Li²⁺ in a spherical cavity with a Robin wall: Temple and Lehmann bounds

In atomic units, H = −½∇² − 3/r acts in the 3D continuum region r < 0.5, with ∂ψ/∂r = ½ψ at r = 0.5. Enclose E, the second level with ℓ = 0. Levels are counted within that sector.

Bounds, including intermediate ones, are rounded outwards (lower ones down, upper ones up). Gaps and percentages come from the printed numbers.

If E < ρ ≤ E₃, the third level, then (H − E)(H − ρ) ≥ 0. That gives Temple's E ≥ ⟨H⟩ − variance/(ρ − ⟨H⟩) whenever ⟨H⟩ < ρ. A polynomial with two nodes whose local energy Hψ/ψ is proved to exceed 97.8 shows that E₃ does too. Rounding down, take ρ = 97.

Put r = ½x and write the radial function as f(x). On 0 < x < 1,
  Hf = [−2x f″ − 4f′ − 6f]/x.
The measure is x² dx, and f needs f′(1) = (1/4)f(1). The first three basis functions are
  f₁ = 3 + x,  Hf₁ = −22/x − 6
  f₂ = 7x − 3x²,  Hf₂ = −28/x − 6 + 18x
  f₃ = 11x² − 7x³,  Hf₃ = −132 + 102x + 42x²
i, j | ⟨fᵢ, fⱼ⟩ | ⟨fᵢ, Hfⱼ⟩ | ⟨Hfᵢ, Hfⱼ⟩
1, 1 | 47/10 | −287/6 | 628
1, 2 | 87/20 | −626/15 | 619
2, 2 | 143/35 | −1051/30 | 3194/5
1, 3 | 59/15 | −359/10 | 2668/5
2, 3 | 629/168 | −29 | 2809/5
3, 3 | 877/252 | −443/20 | 3096/5

The 2×2 secular equation 785ε² − 8372ε − 184548 = 0 has roots −10.901 and 21.567 (rounded up), so E ≤ 21.567. Lehmann's vector, which maximizes the Temple bound, is near
  f = 10f₁ − 11f₂ = 30 − 67x + 33x²,
  Hf = 88/x + 6 − 198x,
with ⟨H⟩ = 33383/1548 ≈ 21.565 and variance 66.02. Subtracting 66.02/75.44 ≈ 0.875 gives E ≥ 20.690.
The 3×3 secular equation ε³ − 115.537ε² + 874.927ε + 24595.2 ≈ 0 has roots −10.909, 21.477 and 104.97 (rounded up), so E ≤ 21.477. Lehmann's vector is near
  f = 14f₁ − 11f₂ − 5f₃ = 42 − 63x − 22x² + 35x³,
  Hf = 642 − 708x − 210x²,
with ⟨H⟩ = 657405/30182 ≈ 21.781 and variance 39.26. Subtracting 39.26/75.22 ≈ 0.522 gives E ≥ 21.259.

More polynomials close the gap, which is given relative to Δ = E₃ − E ≈ 76.5:
functions | Ritz upper | Temple with Ritz's vector | Lehmann lower | gap/Δ | seconds
2 | 21.57 | 20.68 | 20.69 | 0.012 | 0.003
3 | 21.48 | 21.03 | 21.27 | 0.0027 | 0.003
4 | 21.38125 | 21.37962 | 21.38060 | 8.5e-6 | 0.004
5 | 21.38123 | 21.38028 | 21.38091 | 4.2e-6 | 0.004
7 | 21.38116631 | 21.38116596 | 21.38116614 | 2.2e-9 | 0.008

At ρ = 97, raising the lower bound from 21.27 to 21.38116614 closes 53% of the 3-function gap.

Local-energy bounds on the same level with ∂ψ/∂r = −σψ at r = 0.5:
σ | lower | upper
0 | 22.489 | 22.490
2 | 26.948 | 26.949
20 | 47.712 | 47.713
∞ (ψ = 0) | 59.797 | 59.798